Certified bond orders and spin densities of a C₁₁H₁₁ non-Kekulé triradical with one square in the Hubbard model

The molecule is C₁₁H₁₁, with the SMILES [CH2]C(=C)C1=CC(=C)C1=C([CH2])[CH2]. Its 11 carbons, numbered in that order, have one π orbital each, and the 11 bonds are 1–2–3, 4–5–6–7, 8–9–10, 2–4, 4–8, 6–8 and 9–11. The Hamiltonian is H = −t Σ hᵢⱼ + U Σ nᵢ↑nᵢ↓, where hᵢⱼ = Σσ (c†ᵢσ cⱼσ + h.c.) hops along a bond. Here t = 1 and U = 1.5, so energies are in units of t.

Consider the lowest state of this finite lattice model with 11 π electrons and total spin S = Sᶻ = 1/2, or the equal mixture if there are several. We bound its expectation values of 12 local operators X, such as h₆₇, Sᶻ₁₀, n₁₀↑n₁₀↓ and S₆·S₇. A bond's order is ⟨hᵢⱼ⟩/2.

Bounds are rounded outwards (lower ones down, upper ones up). Ratios and percentages come from the printed numbers.

The Hückel levels are ±2.438, ±1.658, ±1.414, ±0.553 and 0 (three times), so 11 free electrons leave an open shell, with three in the three orbitals at 0. A Lanczos vector of spin 1/2 over 213,444 determinants shows that the lowest doublet has ⟨H⟩ ≤ −9.0443, against −8.7201 for the best determinant found, a correlation energy of 0.3242. So that doublet's ⟨X⟩ lies between the least and greatest values over all moments that obey its ceiling on ⟨H⟩, make ⟨A†B⟩ a positive semidefinite matrix, and have ⟨A†Z⟩ = 0 for Z = Σnᵢ − 11 and the total Sᶻ − 1/2 and S⁺. They are also invariant under particle–hole conjugation and the four permutations of the atoms that preserve H. A and B run over 1, cᵢσ, nᵢ, nᵢ↑nᵢ↓, cᵢ↑cᵢ↓ and the spins Sᵢ and the families below, together with adjoints, spin-rotated images and i ↔ j.

level | added | moments | ⟨H⟩ ≥ | room under the ceiling | room/correlation energy | seconds for all X
1 | nᵢ↓cᵢ↑ on the 11 atoms | 432 | −9.5685 | 0.5242 | 162% | 4.4
2 | Sᶻᵢcⱼ↑ + S⁻ᵢcⱼ↓ on the 11 bonds | 856 | −9.2166 | 0.1723 | 53% | 18
3 | Sᶻᵢcₖ↑ + S⁻ᵢcₖ↓ on the 14 pairs i, k two bonds apart | 1740 | −9.1173 | 0.0730 | 23% | 79
4 | stationarity conditions, ⟨[H, A†B]⟩ = 0, true of any eigenstate, for A and B of the form cᵢ↑ or nᵢ↓cᵢ↑ | 1846 | −9.1156 | 0.0713 | 22% | 100

Each end of each interval on ⟨X⟩ has its own verified certificate.

X | level 1 | level 2 | level 3 | level 4 | symmetry-averaged trial state
h₁₂ | [0.69, 1.42] | [0.95, 1.38] | [1.060, 1.340] | [1.109, 1.305] | 1.235
h₂₄ | [−0.11, 1.54] | [0.31, 1.29] | [0.465, 1.102] | [0.634, 0.923] | 0.773
h₄₅ | [−0.07, 1.88] | [0.44, 1.66] | [0.738, 1.501] | [0.884, 1.395] | 1.173
h₆₇ | [0.49, 1.97] | [1.08, 1.88] | [1.274, 1.793] | [1.348, 1.721] | 1.604
h₆₈ | [−0.31, 1.59] | [0.10, 1.26] | [0.332, 1.052] | [0.505, 0.901] | 0.677
h₆₇ − h₆₈ | [−0.77, 2.01] | [−0.02, 1.61] | [0.330, 1.363] | [0.518, 1.136] | 0.927
Sᶻ₁ | [−0.25, 0.35] | [−0.23, 0.33] | [−0.219, 0.315] | [−0.209, 0.299] | −0.099
Sᶻ₁₀ | [−0.25, 0.35] | [−0.23, 0.34] | [−0.169, 0.328] | [−0.161, 0.317] | 0.233
n₉↑n₉↓ | [0.07, 0.38] | [0.121, 0.285] | [0.151, 0.257] | [0.153, 0.255] | 0.205
n₁₀↑n₁₀↓ | [0.01, 0.28] | [0.049, 0.182] | [0.069, 0.154] | [0.079, 0.151] | 0.111
S₆·S₇ | [−0.70, 0.70] | [−0.54, −0.17] | [−0.474, −0.237] | [−0.424, −0.256] | −0.366
S₆·S₈ | [−0.67, 0.67] | [−0.34, 0.10] | [−0.212, 0.043] | [−0.202, 0.033] | −0.067

Level 3 proves that bond 6–7 has a higher order than 6–8. No level proves that the spin density on atom 1 is negative, as in the trial state. Subtracting level 4's intervals of h₆₇ and h₆₈ would give [0.447, 1.216], 1.24 times as wide as bounding the difference itself. Stationarity narrows the intervals by 4% for n₉↑n₉↓ up to 55% for h₂₄.

A worse trial state raises the ceiling. At level 3 the interval for h₆₈ then grows like this:

ceiling raised by | room | interval | width/√room
0 | 0.0730 | [0.332, 1.052] | 2.7
0.07 | 0.1430 | [0.183, 1.189] | 2.7
0.2 | 0.2730 | [−0.019, 1.365] | 2.6
1 | 1.0730 | [−0.741, 1.869] | 2.5

From the first row to the third, the width goes as the room to the power 0.50, near the ½ expected if the least energy at fixed ⟨X⟩ is quadratic in ⟨X⟩.